An infinite chain of crossed dimers of As, with a cell of 7 bohr and model ions

The chain runs along x with period a = 7 bohr, and each cell holds As at ±(0, 2.45, 0), ±(1/2, 0, 2.45), given as (x/a, y, z) with y and z in bohr. The atoms are clamped model ions, with Z = 5, r_c = 0.9 for As. They repel as point charges, and attract an electron by −Z[erf(2r/r_c + 2) + erf(2r/r_c − 2)]/2r. Electrons, N = 20 per cell, move in all of three-dimensional space with kinetic energy p²/2 and repulsion 1/r (atomic units). Bound the ground-state energy per cell, e, in the limit of long periodic supercells. Then do the same for a second geometry (dimerized chain), with N = 10. That chain runs along x with period a = 9.4 bohr, and each cell holds As at ±(0.225, 0, 0), given as (x/a, y, z) with y and z in bohr.

Bounds are rounded outwards (lower ones down, upper ones up). Gaps, percentages and bounds on energy differences come from the printed numbers.

From below. Replace the repulsion by erf(r/s)/r with s = 1.6, which is smaller and has a positive Fourier transform. Its energy then lies above its tangent at any reference charge (Onsager). Neutralize each ion by Gaussian clouds ∝ exp(−r²/w²), with the charges 5 (w = 1.9). The electrons become independent, and a cloud of charge q adds q erf(r/√(w² + s²))/r to its ion's potential, which makes it short-ranged:

r | 0.5 | 1 | 2 | 3 | 4
As | 1.2 | −0.96 | −0.64 | −0.15 | −0.028

The constants per cell are −N/(s√π) = −7.052 for the electrons' self-energy, −18.041 for the clouds', and 1.348 from the leftover repulsions Σqq′ erfc(d/√(w² + w′² + s²))/d between sites at distance d. They come from these pairs, at unrounded d:

pair | d | number per cell | energy
As–As | 4.900 | 2 | 0.272
As–As | 4.925 | 8 | 1.053
As–As | 7.000 | 4 | 0.022
As–As | 8.545 | 4 | 0.001
others | – | – | 1×10⁻⁵

Neumann walls can only lower the levels, so cut space at a centred tube of cross-section 15 × 15. Outside it the potential exceeds −0.0041, so nothing there lies below the Fermi level, −0.0419. Each screened ion's potential is negative from the walls on, so adding its mirror images lowers the potential inside and makes it periodic. Those bands are certified with 4172 cosine and plane waves, where a Schur complement for the others costs 0.0073, and on 18 k-points, where concavity in k costs 0.0062. With both allowances they sum to at least −5.959, and the occupied ones, with all but the farthest waves' part of that complement, are:

band | parity | near k = 0 | sampled range | electrons | energy
1 | even in y, even in z | −0.662 | −0.662 to −0.579 | 2 | −1.262
2 | even in y, even in z | −0.366 | −0.558 to −0.366 | 2 | −0.918
3 | even in y, odd in z | −0.464 | −0.464 to −0.429 | 2 | −0.896
4 | odd in y, even in z | −0.464 | −0.464 to −0.429 | 2 | −0.896
5 | even in y, even in z | −0.253 | −0.253 to −0.190 | 2 | −0.443
6 | even in y, odd in z | −0.084 | −0.252 to −0.084 | 2 | −0.361
7 | odd in y, even in z | −0.084 | −0.252 to −0.084 | 2 | −0.361
8 | even in y, even in z | −0.205 | −0.205 to −0.184 | 2 | −0.387
9 | odd in y, odd in z | −0.167 | −0.167 to −0.085 | 2 | −0.273
10 | even in y, even in z | −0.140 | −0.140 to −0.006 | 0.89 | −0.097
11 | odd in y, odd in z | 0.051 | −0.065 to 0.059 | 0.45 | −0.024
12 | even in y, odd in z | −0.053 | −0.053 to 0.011 | 0.33 | −0.016
13 | odd in y, even in z | −0.053 | −0.053 to 0.011 | 0.33 | −0.016
The energies total −5.950. Concavity, the farthest waves and rounding take off another 0.009.

From above. Take Bloch orbitals that vanish on the walls (3715 waves, periodic parts frozen around each of 6 k-points). Confining the electric field to the tube can only raise its energy (Thomson), which bounds the electrostatics by an Ewald sum over mirror images, whose cores only repel. The freezing damps exchange at separation r by no more than a factor 1 − (r/23)², and what lies beyond is negative and dropped.

trial state | kinetic | ions and Hartree ≤ | exchange ≤ | e ≤ | time
unpolarized | 8.404 | −27.299 | −5.357 | −24.25 | 11 s

The lower bound depends on the clouds as follows, each with its own s. The sums list the three constants in the order above, and gaps are relative to the trial state's exchange energy.

clouds | s | constants + bands | e ≥ | gap to −24.25, over 5.357 | time
points (w = 0) | 2.4 | −4.702 − 23.508 + 0.191 − 4.861 | −32.88 | 161% | 7 s
5 (w = 1.9) | 1.6 | −7.052 − 18.041 + 1.348 − 5.959 | −29.71 | 102% | 6 s

At fixed clouds, s trades two losses, measured here in the best trial state: the dropped repulsion erfc(r/s)/r, mirror images included, and the energy of the density's fluctuations about its mean.

s | dropped repulsion | fluctuations | constants + bands | e ≥
0.72 | 0.431 | 10.7 | −15.672 − 20.281 + 0.634 − 1.461 | −36.78
1.1 | 1.04 | 5.66 | −10.258 − 19.432 + 0.851 − 2.641 | −31.48
1.6 | 2.28 | 3.01 | −7.052 − 18.041 + 1.348 − 5.959 | −29.71
2 | 3.62 | 2.00 | −5.642 − 16.843 + 1.968 − 9.764 | −30.29
2.4 | 5.24 | 1.42 | −4.702 − 15.660 + 2.812 − 14.198 | −31.75

The walls can also be moved in. The spreads are the electrons' uncertified rms y and z.

tube | potential outside ≥ | e ≥ (Neumann) | spread | e ≤ (Dirichlet) | spread
11 × 11 | −0.14 | −30.14 | some at the floor | −23.85 | 2.14, 2.11
13 × 13 | −0.027 | −29.75 | 2.16, 2.16 | −24.18 | 2.21, 2.16
15 × 15 | −0.0041 | −29.71 | 2.13, 2.13 | −24.25 | 2.18, 2.24

So −29.71 ≤ e ≤ −24.25, a gap of 0.273 per electron. Per cell it is 102% of the trial exchange energy and 23% of the upper bound's size. Narrowing the tube to 11 × 11 costs 0.43 below and 0.40 above, and there the proved floor outside, which is not sharp, limits the Fermi level. At s = 1.6 the two losses make up 41.8% and 55.1% of the gap, and the band sum's allowances 0.2%, which leaves 2.9% for the rest.

The second chain. With s = 1.7 and the clouds 5 (w = 1.9), the pair terms include 0.354 from 1 As–As at 4.230 and 0.104 from 1 As–As at 5.170. In a tube of 10 × 10, the floor outside is −0.012 and the bands fill to −0.0979:

band | parity | near k = 0 | sampled range | electrons | energy
1 | even in y, even in z | −0.583 | −0.583 to −0.565 | 2 | −1.149
2 | even in y, even in z | −0.381 | −0.458 to −0.381 | 2 | −0.845
3 | even in y, even in z | −0.272 | −0.272 to −0.098 | 2 | −0.387
4 | odd in y, even in z | −0.163 | −0.163 to −0.135 | 2 | −0.302
5 | even in y, odd in z | −0.163 | −0.163 to −0.135 | 2 | −0.302
The energies total −2.985. Concavity, the farthest waves and rounding take off another 0.004.

trial state | kinetic | ions and Hartree ≤ | exchange ≤ | e ≤ | time
unpolarized | 4.139 | −13.605 | −2.597 | −12.06 | 3 s

clouds | s | constants + bands | e ≥ | gap to −12.06, over 2.597 | time
points (w = 0) | 2.6 | −2.170 − 10.850 + 0.150 − 3.268 | −16.14 | 157% | 3 s
5 (w = 1.9) | 1.7 | −3.319 − 8.872 + 0.458 − 2.989 | −14.73 | 103% | 2 s

s | dropped repulsion | fluctuations | constants + bands | e ≥
0.77 | 0.229 | 4.93 | −7.327 − 10.092 + 0.234 − 0.738 | −17.93
1.2 | 0.562 | 2.52 | −4.702 − 9.586 + 0.311 − 1.433 | −15.41
1.7 | 1.12 | 1.39 | −3.319 − 8.872 + 0.458 − 2.989 | −14.73
2.1 | 1.67 | 0.944 | −2.687 − 8.272 + 0.625 − 4.561 | −14.90
2.5 | 2.28 | 0.678 | −2.257 − 7.686 + 0.835 − 6.255 | −15.37

tube | potential outside ≥ | e ≥ (Neumann) | spread | e ≤ (Dirichlet) | spread
6 × 6 | −0.33 | −15.87 | some at the floor | −11.03 | 1.12, 1.12
8 × 8 | −0.067 | −14.84 | 1.41, 1.41 | −11.88 | 1.27, 1.30
10 × 10 | −0.012 | −14.73 | 1.41, 1.41 | −12.06 | 1.38, 1.35

So −14.73 ≤ e ≤ −12.06, a gap of 0.267 per electron. Per atom (4 in the first cell and 2 in the second), the second energy minus the first lies between −1.31 and 1.40, though the upper bounds alone differ by 0.03.